Model of an ion on sidebands of two modes with a Kerr term: lowest level of a sector

A doublet (σz = ±1, σ₊ = σ₋† = |↑⟩⟨↓|) couples to untruncated oscillators a and b. In units of a's quantum,
H = a†a + b†b + 0.25σz + 0.5a†²a² + 0.1(a²σ₊ + a†²σ₋) + 0.4(b†σ₊ + bσ₋).
Enclose the lowest energy E among the states that H connects to |1,0,↓⟩ (one quantum in a, none in b).

Bounds, which may include a small safety margin, are rounded outwards (lower ones down, upper ones up). Gaps, misses and percentage errors come from the printed numbers.

a²σ₊ annihilates |1,0,↓⟩, and b†σ₊ and a†²σ₋ alternately generate |1,0,↓⟩, |1,1,↑⟩, |3,1,↓⟩, |3,2,↑⟩, |5,2,↓⟩, …. In this chain d(n) = ⟨n|H|n⟩ and β(n) = ⟨n−1|H|n⟩², counting sites from 0.
|2j+1,j,↓⟩: d(2j) = (2j+1) + j − 0.25 + 0.5(2j+1)(2j) = 2j² + 4j + 0.75, β(2j) = 0.01(2j+1)(2j).
|2j+1,j+1,↑⟩: d(2j+1) = (2j+1) + (j+1) + 0.25 + 0.5(2j+1)(2j) = 2j² + 4j + 2.25, β(2j+1) = 0.16(j+1).
Thus d = 0.75, 2.25, 6.75, 8.25, 16.75, 18.25, 30.75, 32.25, … and β = 0, 0.16, 0.06, 0.32, 0.2, 0.48, 0.42, 0.64, ….

For any weight q > 0, a link can lower the energy by at most qψ(n)² + (β/q)ψ(n−1)², by a completed square. So H ≥ diag R, with R(n) = d(n) − q(n) − β(n+1)/q(n+1) and q(0) = 0. The weights q(2j) = 2(2j+1) and q(2j+1) = 1.6(j+1) give, for n ≥ 1,
R(2j) = 2j² + 4j + 0.75 − 2(2j+1) − 0.1 = 2j² − 1.35,
R(2j+1) = 2j² + 4j + 2.25 − 1.6(j+1) − 0.005(2j+2) = 2j² + 2.39j + 0.64.
So R = 0.65, 0.64, 0.65, 5.03, 6.65, … and E ≥ R(1) = 0.64.

Now keep sites 0 to 3 exact. For the tail, q(2j) = 2(2j+1) and q(2j+1) = 3.2(j+1) give, for n ≥ 1,
R(2j) = 2j² + 4j + 0.75 − 2(2j+1) − 0.05 = 2j² − 1.3,
R(2j+1) = 2j² + 4j + 2.25 − 3.2(j+1) − 0.005(2j+2) = 2j² + 0.79j − 0.96.
Beyond site 3, R(n) ≥ R(4) = 6.7 ≥ x = 0.6493, so there the pivots of H − x, eliminated inwards by p(n) = d(n) − x − β(n+1)/p(n+1), are at least q(n). From q(4) = 10, rounding down:
p(3): 7.6007 − 0.2/10 → 7.5807
p(2): 6.1007 − 0.32/7.5807 → 6.0584
p(1): 1.6007 − 0.06/6.0584 → 1.5907
p(0): 0.1007 − 0.16/1.5907 → 0.0001
All are positive, so E ≥ 0.6493. The state ψ = (100, −25, 1) has Σψ² = 10626 and Σdψ² = 7500 + 1406.25 + 6.75 = 8913, and the links subtract 2(2500√0.16 + 25√0.06) ≥ 2012.2, so ⟨H⟩ ≤ (8913 − 2012.2)/10626 ≤ 0.6495.

The coupling lowers the level by S = d(0) − E ≈ 0.101. Each row is a separate certificate, whose pivots keep more digits than the worked ones.
last site kept | lower (pivots) | upper (chain cut there) | gap/S | time
1 | 0.64940 | 0.65001 | 0.0060 | 3 ms
2 | 0.6494134 | 0.6494183 | 4.9e-5 | 3 ms
3 | 0.649414221 | 0.649414233 | 1.2e-7 | 5 ms

The bound 0.64 misses by 9.3% of S, of which 99.930% is ⟨R⟩ − R(1) and 0.070% the dropped squares. Uncertified, ⟨a†a⟩ ≈ 1.00, ⟨b†b⟩ ≈ 0.0596 and ⟨σz⟩ ≈ −0.881.

Second-order perturbation theory about site 0 gives 0.75 − 0.16/1.5 ≈ 0.6433333, which is too low by 6.0% of S. Fourth order adds (0.16/1.5²)(0.16/1.5 − 0.06/6) ≈ 0.0068741, and the sum, 0.6502074, is too high by 0.79% of S.

With the couplings scaled by λ, new round weights, and the miss and S taken from each row's upper bound:
λ | bound from the least R | E | its miss/S
0.25 | 0.74200 | [0.74335, 0.74336] | 20%
0.5 | 0.71800 | [0.72374, 0.72375] | 22%
1.5 | 0.5250 | [0.5370, 0.5371] | 5.7%
2 | 0.3500 | [0.3971, 0.3972] | 13%
3 | 0.0300 | [0.0643, 0.0644] | 5.0%